Heat-bath dynamics of the antiferromagnetic Ising chain in a field

Each site of an infinite chain has a spin + or −. A configuration's weight has a factor 1/3 for each pair of equal neighbours and 3 for each + spin. At rate 1 each site is redrawn given all the others. Bound the generator's gap Δ in equilibrium.

All bounds are rounded outwards (lower ones down, upper ones up). The percentage width comes from the printed bounds, as does the percentage after “at least”, which is rounded down.

Minus the generator is H = Σhᵢ, with projectors hᵢ = 1 − (conditional average over site i). In each context, with a dot for that site, the odds of +:− are
1:3 in +·+
3:1 in +·− −·+
27:1 in −·−

Path coupling gives Δ ≥ κ if a one-site difference between two copies always heals faster, by κ, than it spreads. It spreads to a neighbour at the difference of that neighbour's two flip rates. The worst contexts, one for each net rate:
context | healing rate | spreading rates at offsets −1,1 | net
−+·+− | 1 | 3/14, 3/14 | 4/7
++·+− | 1 | 1/2, 3/14 | 2/7
++·++ | 1 | 1/2, 1/2 | 0
So it fails.

H² is H plus anticommutators, and only nearby ones can be negative. They obey {hᵢ,hⱼ} ≥ −c(hᵢ + hⱼ), with c the largest canonical correlation below 1 between the two sites, given the rest. The leading cases, one for each nonzero value:
context | joint weights | c²
+··+ | [[1,3], [3,1]] | 8²/(4·4·4·4) = 1/4
+··− | [[9,3], [27,1]] | 72²/(12·28·36·4) = 3/28
−··− | [[81,27], [27,1]] | 648²/(108·28·108·28) = 9/196
So c ≤ 1/2: H² ≥ (1 − 2c)H just fails.

The transfer matrix on +, − is [[3,3], [9,1]]/3. From 3x² − 4x − 8 = 0 its top eigenvalue is (2 + 2√7)/3, with left vector (1, 0.4768) and right (1, 1.431). Unrounded, these give P(++) = 0.2446, P(+−) = 0.3499, P(−+) = 0.3499, P(−−) = 0.0556.

Upper bounds. A test function Σₓe^(ikx)uₓ gives Δ ≤ f/S, its Dirichlet form over its variance, per site. Below, [w] is 1 where the string w occurs and 0 elsewhere. For u = spin at k = π, f sums probability × rate × |change|² over one direction of each move that contributes: +(−→+)+ 0.302 × 1/4 × 4; +(−→+)− 0.0480 × 3/4 × 4; −(−→+)+ 0.0480 × 3/4 × 4; −(−→+)− 0.00763 × 27/28 × 4. S is the Fourier sum of the covariances at all distances, and both come from unrounded values. The best few distinct bounds from each length of string, with k the best multiple of π/2 or π/3 for each u:
u | mean | covariance at distance 0, 1, … | k | S | f | Δ ≤
spin | 0.189 | 0.964, −0.435, 0.196 | π | 2.55 | 0.619 | 0.243
[++] | 0.245 | 0.185, 0.0408, −0.0184 | 2π/3 | 0.179 | 0.147 | 0.822
[+−] | 0.350 | 0.227, −0.122, 0.0553 | π | 0.674 | 0.227 | 0.337
[+−+] | 0.302 | 0.211, −0.0911, 0.0622 | π | 0.6197 | 0.1612 | 0.261
[−+−] | 0.206 | 0.164, −0.0424, 0.0622 | π | 0.4750 | 0.1909 | 0.402
[+−+−] | 0.178 | 0.146, −0.0316, 0.0587, −0.0316 | π | 0.4417 | 0.1995 | 0.452
Optimizing u on 2, 3, 4, 7, 9 sites (2, 4, 8, 64, 256 parameters, 1 s) gives Δ ≤ 0.2428, 0.239538, 0.239494, 0.239489, 0.239489 at k = π.

Lower bounds. Let εₘ be the least nonzero level of m consecutive terms with the worst fixed boundary. Terms more than 1 apart commute, so their products are ≥ 0, and ‖h‖ ≤ 1. Squaring the block and adding its translates, as Knabe did, then gives Δ ≥ (mεₘ − 1)/(m − 1). Gosset and Mozgunov's weights j(m + 1 − j) on the terms give (75/77)(ε₈ − 1/15) at m = 8. A semidefinite program also finds a γ for which H² − γH splits into positive m-term pieces and positive distant products, so Δ ≥ γ.
m | largest matrix | εₘ ≥ | that boundary | Knabe | Gosset–Mozgunov | unknowns in the program | γ | seconds
2 | 4 | 1/2 | +…+ | none | none | 4 | 0.196 | 0.02
3 | 8 | 0.4082 | +…+ | 0.1123 | 0.150 | 24 | 0.2320 | 0.03
4 | 16 | 0.3507 | +…+ | 0.134 | 0.179 | 112 | 0.23893 | 0.04
5 | 32 | 0.3213 | +…+ | 0.151 | 0.195 | 480 | 0.23932 | 0.2
6 | 64 | 0.3007 | +…+ | 0.160 | 0.200 | 1984 | 0.239429 | 3
7 | 128 | 0.2876 | +…+ | 0.168 | 0.204 | 8064 | 0.239472 | 87
8 | 256 | 0.2780 | +…+ | 0.174 | 0.205 | – | not run | 0.2

So 0.239472 ≤ Δ ≤ 0.239489, a width of 0.0071% of the upper bound. The level ε₈ exceeds Δ by at least 16%.